First stop band for sound in a laminate of two layers

Longitudinal waves cross an infinite laminate of period 1, obeying −(p u′)′ = λ w u with λ = (2πν)². Its layers have thicknesses d = 0.5 and 0.5, moduli p = 5 and 20, and densities w = 1 and 3. Bound the frequencies ν₁ and ν₂ at the edges of the first gap.

Bounds are rounded outwards (lower ones down, upper ones up). Percentages come from the printed numbers, and those after “at least” are rounded down.

The edges are the two lowest antiperiodic eigenvalues λⱼ = 1/xⱼ, and by Hadamard's theorem the period's transfer matrix has (2 + tr T)/4 = Π(1 − λxⱼ). A layer with r = d/p, m = wd and φ² = λrm multiplies (u, pu′) by [[cos φ, r sin φ/φ], [−λm sin φ/φ, cos φ]]. The running product T is a power series with exact rational coefficients, shown here cut short and rounded:

through layer | r | m | T₁₁ | T₁₂ | T₂₁ | T₂₂
1 | 0.1 | 0.5 | 1 − 0.025λ + 0.00010417λ² | 0.1 − 0.00083333λ | −0.5λ + 0.0041667λ² | 1 − 0.025λ + 0.00010417λ²
2 | 0.025 | 1.5 | 1 − 0.05625λ + 0.00081380λ² | 0.125 − 0.0034896λ | −2λ + 0.060417λ² | 1 − 0.19375λ + 0.0028190λ²

The full, unrounded product has
(2 + tr T)/4 ≈ 1 − 0.0625 λ + 0.000908203 λ² − 5.27072×10⁻⁶ λ³ + 1.63865×10⁻⁸ λ⁴ − 3.16993×10⁻¹¹ λ⁵ + …

The xⱼ are the Green's operator's eigenvalues, all positive, and Newton's identities give its traces sₙ = Σ xⱼⁿ:
s₁ = Σr Σm/4 = 0.125×2/4 = 0.0625
s₂ ≈ 0.0625 s₁ − 0.000908203 × 2 ≈ 0.00208984
s₃ ≈ 0.0625 s₂ − 0.000908203 s₁ + 5.27072×10⁻⁶ × 3 ≈ 8.96645×10⁻⁵
s₄ ≈ 0.0625 s₃ − 0.000908203 s₂ + 5.27072×10⁻⁶ s₁ − 1.63865×10⁻⁸ × 4 ≈ 3.96991×10⁻⁶
s₅ ≈ 0.0625 s₄ − 0.000908203 s₃ + 5.27072×10⁻⁶ s₂ − 1.63865×10⁻⁸ s₁ + 3.16993×10⁻¹¹ × 5 ≈ 1.76835×10⁻⁷

Since x₁ ≤ s₁, ν₁ ≥ 0.636 (Lyapunov, Krein). The ratio sₙ/sₙ₋₁ bounds x₁ from below, being a weighted mean of the xⱼ. Likewise the roots of (s₃ − xs₂)(s₅ − xs₄) = (s₄ − xs₃)² are Ritz values, and bound x₁ and x₂ from below. From these s₂ to s₅, x² − 0.052957x + 0.00037248 ≈ 0, so x₁ ≥ 0.044606 and x₂ ≥ 0.00835. Each leaves less of s₅ for the other: x₁⁵ + x₂⁵ ≤ s₅, with x₂ ≤ x₁, gives x₁ ≤ 0.044617 and x₂ ≤ 0.0120. The exact traces confirm all four. Without rounding, in terms of ν = 1/(2π√x), and ending at other traces, against a true gap of about 0.8849 (uncertified, from the roots of 2 + tr T):

last trace | ν₁ | ν₂ | share of the gap proved
1 | ≥ 0.636 | ≥ 0.900 | none
2 | [0.744, 0.871] | ≥ 0.901 | 3.39%
3 | [0.752, 0.769] | ≥ 1.07 | 34.0%
4 | [0.7533, 0.7550] | [1.25, 2.33] | 55.9%
5 | [0.753482, 0.753568] | [1.45, 1.75] | 78.7%
6 | [0.7534963, 0.7535006] | [1.575, 1.661] | 92.8%
7 | [0.7534971, 0.7534974] | [1.620, 1.644] | 97.9%
8 | [0.7534971, 0.7534973] | [1.6336, 1.6398] | 99.5%
9 | [0.7534971, 0.7534972] | [1.6371, 1.6388] | 99.9%

Nine traces take 32 ms and forbid 0.7534972 < ν < 1.6371, a band 74% as wide as its central frequency. By their upper bounds, the two edges supply at least 71% and 15% of s₁, and 99% and 0.93% of s₃. The travel time is Σ√(rm) ≈ 0.224 + 0.194, so Bragg's condition gives ν ≈ 1.20, inside the gap.